CO₂²¹⁺ as an equilateral triangle: a two-sided bound from Temple's inequality, with the next level bounded by Sturmians

An electron moves around these fixed nuclei, with positions (x, y, z) in bohr:
  1: charge 6 at (0.258, 0, 0)
  2: charge 8 at (−0.054, 0.18, 0)
  3: charge 8 at (−0.054, −0.18, 0)
E is the ground-state energy. In atomic units, without the constant repulsion between the nuclei, H = −∇²/2 + V, where V is the sum over the nuclei of −(charge)/(distance from the nucleus). Write Δ for ∇².
A variational calculation with many Gaussians gives E ≈ −78.65 (computed). It guides the search, but the proof does not rely on it. The task is to bound E from both sides, without a basis set. Proved bounds are rounded outwards at each step, and the window comes from the printed bounds.

Let E₁ be the next level among states that are even in y and z, as the lowest one is. On these states (H − E)(H − E₁) ≥ 0, as no level lies between. For a trial state with mean ⟨H⟩ < E₁ and variance σ² = ⟨H²⟩ − ⟨H⟩², that gives
  ⟨H⟩ − σ²/(E₁ − ⟨H⟩) ≤ E ≤ ⟨H⟩ (Temple's inequality).
E₁ may be replaced by a proved lower bound that is still above ⟨H⟩, but not by a variational estimate, which is too high. So first bound E₁ from below.

Let T = (k² − ∇²)/2. By the Birman–Schwinger principle, H has as many levels below −k²/2 as −kT⁻¹V has eigenvalues above k. For one nucleus of charge Z, that operator's eigenvalues are Z/n, and its eigenfunctions are the Sturmians of shell n, which are hydrogen-like orbitals that all have the exponent k. Keep the shells n ≤ N on each nucleus, and raise its other eigenvalues to Z/(N + 1). In the inner product ⟨f|T|g⟩, that gives
  −kT⁻¹V ≤ C + F,
where the number C is the sum of Z/(N + 1) over the nuclei, and F is the sum of Z(1/n − 1/(N + 1)) times the projection on each shell that is kept. F has finite rank, so its eigenvalues are those of a small matrix of the Sturmians' overlaps. These are polynomials times exponentials, such as (1 + kR) exp(−kR) for two 1s Sturmians a distance R apart. If C plus F's second largest eigenvalue on these states is at most k, then E₁ ≥ −k²/2. Each step tries one more shell on each group of nuclei, up to N = 3, and keeps the best if it gains enough. Here are the smallest such k, rounded up, as shells are added, where N is listed for the groups of nuclei {1} and {2, 3}:
  N | size of the matrix | C | k | F's two largest eigenvalues | −k²/2, rounded down
  1, 1 | 2 | 11.000 | 14 | 4.187, 2.969 | −98
  2, 1 | 4 | 10.000 | 13.9 | 4.365, 3.861 | −97
  1, 2 | 5 | 8.333 | 11.6 | 6.011, 3.245 | −68 (kept)
  2, 2 | 7 | 7.333 | 11.5 | 6.324, 4.088 | −67
  1, 3 | 11 | 7.000 | 11 | 7.245, 3.988 | −61 (kept)
  2, 3 | 13 | 6.000 | 10.8 | 7.715, 4.737 | −59 (kept)
  3, 3 | 17 | 5.500 | 10.7 | 8.153, 5.142 | −58 (kept)
At k = 10.7, the condition was verified in interval arithmetic, which proves E₁ ≥ −58.

Terms that are alike share a coefficient, and are written as sums:
  Σ is over all the nuclei
  Σ_A is over nucleus 1
  Σ_B is over nuclei 2 and 3
  Σ_K is over the pairs (1, 2) and (1, 3), 0.36 apart
  Σ_L is over the pair (2, 3), 0.36 apart
  Σ_T is over the triple (1, 2, 3)
Inside a sum, a, b and d are the electron's distances from the first, second and third nucleus. So |∇a| = 1 and Δa = 2/a, and c = ∇a·∇b is the cosine of the angle between the directions to the two nuclei. Also r² = x² + y² + z².

Now take ψ = P, with P a combination of Slater-like functions, so that Hψ = VP − ΔP/2. The variance is the mean square of Hψ/ψ − ⟨H⟩, the deviation of the local energy. The tables of regions show where that is large, but do not steer the search. Each round scans a fixed list of functions, with exponents and constants sized from the variational calculation, skipping any that are nearly combinations of those in use. Of the candidates that do not raise ⟨H⟩ too far, it keeps the one that gives the least σ². The others shown are sampled afterwards, favouring a low σ² or ⟨H⟩ but leaving out near-ties with the one kept. These rounds are only computed, and the last state is then treated rigorously.

Using the computed E, draw an exponent at random near 0.9√(−2E), and round it. Start with equal orbitals on all the nuclei, P = Σ(exp(−12a)).
Then ⟨H⟩ ≈ −69.1 and σ² ≈ 2600. Temple's correction is about 2600/11 ≈ 240.

Round 1. The variance comes from these regions:
  region | probability | share of σ² | mean deviation there
  within 0.1 of nucleus 1 | 12% | 50% | 60
  within 0.1 of nucleus 2 or 3 | 25% | 35% | 24
  in between | 61% | 15% | −21
  over 0.3 from every nucleus | 2% | under 0.5% | −20
Some of the candidates have these Laplacians:
  f = exp(−12√(0.1 + r²)), Δf = (144r²/(0.1 + r²) + 12r²/((0.1 + r²)√(0.1 + r²)) − 36/√(0.1 + r²)) exp(−12√(0.1 + r²)).
  f = Σ_K(exp(−6a − 6b)), Δf = Σ_K((−12/a − 12/b + 72 + 72c) exp(−6a − 6b)).
  f = Σ_B(exp(−12a)), Δf = Σ_B((144 − 24/a) exp(−12a)).
  f = Σ_K(ab exp(−10a − 10b)), Δf = Σ_K((2a/b + 2b/a − 20a(2 + c) − 20b(2 + c) + 2c + 200ab(1 + c)) exp(−10a − 10b)).
  f = Σ_K(exp(−20a − 20b)), Δf = Σ_K((−40/a − 40/b + 800 + 800c) exp(−20a − 20b)).
  f = Σ_K(ab exp(−6a − 6b)), Δf = Σ_K((2a/b + 2b/a − 12a(2 + c) − 12b(2 + c) + 2c + 72ab(1 + c)) exp(−6a − 6b)).
With the coefficients that minimize σ² for each of the 86 candidates, the results include:
  function | its coefficient | ⟨H⟩ | σ²
  exp(−12√(0.1 + r²)) | 40 | −77.51 | 159
  Σ_K(exp(−6a − 6b)) | 13 | −73.79 | 220
  Σ_T((a + b + d) exp(−4a − 4b − 4d)) | 20 | −77.09 | 90.8
  Σ_B(exp(−12a)) | 3.7 | −71.02 | 1990
  Σ_K(ab exp(−10a − 10b)) | 320 | −75.69 | 158
  Σ_K(exp(−20a − 20b)) | −120 | −67.99 | 2230
  Σ_K(ab exp(−6a − 6b)) | 51 | −74.34 | 198
Keep Σ_T((a + b + d) exp(−4a − 4b − 4d)). Rounded, P = Σ(exp(−12a)) + 20 Σ_T((a + b + d) exp(−4a − 4b − 4d)).
Then ⟨H⟩ ≈ −77.1 and σ² ≈ 91. Temple's correction is about 91/19 ≈ 4.8.

Round 2. The variance comes from these regions:
  region | probability | share of σ² | mean deviation there
  within 0.1 of nucleus 1 | 6% | 33% | 12
  within 0.1 of nucleus 2 or 3 | 12% | 40% | −16
  in between | 76% | 22% | 1
  over 0.3 from every nucleus | 6% | 5% | 8
Some of the candidates have these Laplacians:
  f = Σ_L(exp(−12a − 6b) + exp(−6a − 12b)), Δf = Σ_L((−24/a − 12/b + 180 + 144c) exp(−12a − 6b) + (−12/a − 24/b + 180 + 144c) exp(−6a − 12b)).
  f = Σ_L(exp(−2.4a − 9.6b) + exp(−9.6a − 2.4b)), Δf = Σ_L((−4.8/a − 19.2/b + 5.76(17 + 8c)) exp(−2.4a − 9.6b) + (−19.2/a − 4.8/b + 5.76(17 + 8c)) exp(−9.6a − 2.4b)).
  f = Σ_L((a² − b²) exp(−20a) + (b² − a²) exp(−20b)), Δf = Σ_L((−120a + 40b²/a + 400a² − 400b² + 80bc) exp(−20a) + (40a²/b − 120b − 400a² + 80ac + 400b²) exp(−20b)).
With the coefficients that minimize σ² for each of the 85 candidates, the results include:
  function | its coefficient | ⟨H⟩ | σ²
  Σ_L(exp(−12b)/(0.2 + a) + exp(−12a)/(0.2 + b)) | 0.97 | −78.13 | 30.2
  Σ_L(exp(−12a − 6b) + exp(−6a − 12b)) | 5.2 | −77.77 | 51.3
  Σ_L(exp(−2.4a − 9.6b) + exp(−9.6a − 2.4b)) | 6.0 | −78.49 | 14.9
  Σ_L((a² − b²) exp(−20a) + (b² − a²) exp(−20b)) | −1.6 | −77.13 | 79.5
Keep Σ_L(exp(−2.4a − 9.6b) + exp(−9.6a − 2.4b)). Rounded, P = Σ(exp(−12a)) + 26 Σ_T((a + b + d) exp(−4a − 4b − 4d)) + 6 Σ_L(exp(−2.4a − 9.6b) + exp(−9.6a − 2.4b)).
Then ⟨H⟩ ≈ −78.50 and σ² ≈ 15. Temple's correction is about 15/21 ≈ 0.71.

Round 3. The variance comes from these regions:
  region | probability | share of σ² | mean deviation there
  within 0.1 of nucleus 1 | 3% | 9% | −2
  within 0.1 of nucleus 2 or 3 | 18% | 31% | −2
  in between | 74% | 51% | 0.3
  over 0.3 from every nucleus | 5% | 9% | 5
Some of the candidates have these Laplacians:
  f = Σ_K(exp(−2.4a − 9.6b)), Δf = Σ_K((−4.8/a − 19.2/b + 5.76(17 + 8c)) exp(−2.4a − 9.6b)).
  f = Σ_L(exp(−20a − 20b)), Δf = Σ_L((−40/a − 40/b + 800 + 800c) exp(−20a − 20b)).
  f = Σ_L(ab exp(−10a − 10b)), Δf = Σ_L((2a/b + 2b/a − 20a(2 + c) − 20b(2 + c) + 2c + 200ab(1 + c)) exp(−10a − 10b)).
With the coefficients that minimize σ² for each of the 84 candidates, the results include:
  function | its coefficient | ⟨H⟩ | σ²
  Σ_K(exp(−2.4a − 9.6b)) | 2.8 | −78.55 | 8.98
  Σ_L(exp(−20a − 20b)) | −160 | −78.52 | 11.5
  Σ_L(ab exp(−10a − 10b)) | 47 | −78.49 | 14.7
  Σ_K(exp(−6a − 6b)) | 3.9 | −78.53 | 9.59
Keep Σ_K(exp(−2.4a − 9.6b)). Rounded, P = Σ(exp(−12a)) + 28 Σ_T((a + b + d) exp(−4a − 4b − 4d)) + 4 Σ_L(exp(−2.4a − 9.6b) + exp(−9.6a − 2.4b)) + 3 Σ_K(exp(−2.4a − 9.6b)).
Then ⟨H⟩ ≈ −78.54 and σ² ≈ 9.0. Temple's correction is about 9.0/21 ≈ 0.43.

Round 4. The variance comes from these regions:
  region | probability | share of σ² | mean deviation there
  within 0.1 of nucleus 1 | 3% | 9% | −4
  within 0.1 of nucleus 2 or 3 | 18% | 30% | −1.5
  in between | 74% | 46% | 0.2
  over 0.3 from every nucleus | 5% | 15% | 5
Some of the candidates have these Laplacians:
  f = Σ_K(a exp(−12b)), Δf = Σ_K((2/a − 24a/b + 144a − 24c) exp(−12b)).
  f = Σ_A(a exp(−40a)), Δf = Σ_A((2/a − 160 + 1600a) exp(−40a)).
  f = exp(−20√(0.03 + r²)), Δf = (400r²/(0.03 + r²) + 20r²/((0.03 + r²)√(0.03 + r²)) − 60/√(0.03 + r²)) exp(−20√(0.03 + r²)).
  f = Σ_B(a exp(−20a)), Δf = Σ_B((2/a − 80 + 400a) exp(−20a)).
With the coefficients that minimize σ² for each of the 83 candidates, the results include:
  function | its coefficient | ⟨H⟩ | σ²
  Σ_K(a exp(−12b)) | no gain (meaning under about 1%)
  Σ_A(a exp(−40a)) | 1.2 | −78.548 | 8.81
  exp(−20√(0.03 + r²)) | 2.4 | −78.552 | 8.66
  Σ_B(a exp(−20a)) | 2.6 | −78.586 | 6.26
  Σ_L(ab exp(−10a − 10b)) | 270 | −78.602 | 5.64
Keep Σ_L(ab exp(−10a − 10b)). Rounded, P = Σ(exp(−12a)) + 22 Σ_T((a + b + d) exp(−4a − 4b − 4d)) + 4 Σ_L(exp(−2.4a − 9.6b) + exp(−9.6a − 2.4b)) + 4 Σ_K(exp(−2.4a − 9.6b)) + 300 Σ_L(ab exp(−10a − 10b)).
Then ⟨H⟩ ≈ −78.60 and σ² ≈ 5.8. Temple's correction is about 5.8/21 ≈ 0.28.

Round 5. The variance comes from these regions:
  region | probability | share of σ² | mean deviation there
  within 0.1 of nucleus 1 | 3% | 24% | −6
  within 0.1 of nucleus 2 or 3 | 19% | 18% | −0.5
  in between | 74% | 52% | 0.2
  over 0.3 from every nucleus | 4% | 6% | 2.1
Some of the candidates have these Laplacians:
  f = Σ_K((a² − b²) exp(−20a)), Δf = Σ_K((−120a + 40b²/a + 400a² − 400b² + 80bc) exp(−20a)).
  f = Σ_K(a² exp(−12b)), Δf = Σ_K((6 − 24a²/b + 144a² − 48ac) exp(−12b)).
  f = y² exp(−12√(0.03 + r²))/(0.03 + r²), Δf = (2/(0.03 + r²) − 84y²/((0.03 + r²)√(0.03 + r²)) − 14y²/(0.03 + r²)² + 144r²y²/(0.03 + r²)² + 60r²y²/((0.03 + r²)²√(0.03 + r²)) + 8r²y²/(0.03 + r²)³) exp(−12√(0.03 + r²)).
With the coefficients that minimize σ² for each of the 82 candidates, the results include:
  function | its coefficient | ⟨H⟩ | σ²
  Σ_K((a² − b²) exp(−20a)) | 0.85 | −78.617 | 3.58
  Σ_K(exp(−20a − 20b)) | no gain
  Σ_K(a² exp(−12b)) | 2.4 | −78.616 | 3.96
  y² exp(−12√(0.03 + r²))/(0.03 + r²) | no gain
Keep Σ_K((a² − b²) exp(−20a)). Rounded, P = Σ(exp(−12a)) + 14 Σ_T((a + b + d) exp(−4a − 4b − 4d)) + 2 Σ_L(exp(−2.4a − 9.6b) + exp(−9.6a − 2.4b)) + 2.4 Σ_K(exp(−2.4a − 9.6b)) + 280 Σ_L(ab exp(−10a − 10b)) + 0.8 Σ_K((a² − b²) exp(−20a)).
Then ⟨H⟩ ≈ −78.62 and σ² ≈ 3.6. Temple's correction is about 3.6/21 ≈ 0.17.

Round 6. The variance comes from these regions:
  region | probability | share of σ² | mean deviation there
  within 0.1 of nucleus 1 | 3% | 5% | −0.3
  within 0.1 of nucleus 2 or 3 | 19% | 25% | −0.7
  in between | 74% | 62% | 0.1
  over 0.3 from every nucleus | 4% | 8% | 1.6
Some of the candidates have these Laplacians:
  f = Σ_A(a exp(−12a)), Δf = Σ_A((2/a − 48 + 144a) exp(−12a)).
  f = Σ_K(exp(−9.6a − 2.4b)), Δf = Σ_K((−19.2/a − 4.8/b + 5.76(17 + 8c)) exp(−9.6a − 2.4b)).
  f = Σ_L(exp(−10a − 10b)), Δf = Σ_L((−20/a − 20/b + 200 + 200c) exp(−10a − 10b)).
  f = Σ_B(exp(−20a)), Δf = Σ_B((400 − 40/a) exp(−20a)).
  f = Σ_B(a exp(−12a)), Δf = Σ_B((2/a − 48 + 144a) exp(−12a)).
With the coefficients that minimize σ² for each of the 81 candidates, the results include:
  function | its coefficient | ⟨H⟩ | σ²
  Σ_A(a exp(−12a)) | −0.72 | −78.620 | 3.50
  Σ_K(exp(−9.6a − 2.4b)) | 0.41 | −78.615 | 3.18
  Σ_L(exp(−20a − 20b)) | no gain
  Σ_L(exp(−10a − 10b)) | −1.7 | −78.620 | 3.46
  Σ_B(exp(−20a)) | −0.14 | −78.623 | 2.71
  Σ_B(a exp(−12a)) | 1.5 | −78.628 | 2.46
Keep Σ_B(a exp(−12a)). Rounded, P = Σ(exp(−12a)) + 13 Σ_T((a + b + d) exp(−4a − 4b − 4d)) + 2.14 Σ_L(exp(−2.4a − 9.6b) + exp(−9.6a − 2.4b)) + 2.14 Σ_K(exp(−2.4a − 9.6b)) + 180 Σ_L(ab exp(−10a − 10b)) + 0.9 Σ_K((a² − b²) exp(−20a)) + 1.5 Σ_B(a exp(−12a)).
Then ⟨H⟩ ≈ −78.63 and σ² ≈ 2.5. Temple's correction is about 2.5/21 ≈ 0.12.
One more round still finds a gain, but only six rounds were planned, so stop here.

For the last state kept, integration with interval arithmetic on boxes, with separate bounds at the nuclei and far away, gives −78.636 ≤ ⟨H⟩ ≤ −78.615 and σ² ≤ 2.55. Temple's correction is at most 2.55/20.6 ≤ 0.124, which proves −78.760 ≤ E ≤ −78.615, a window of 0.15.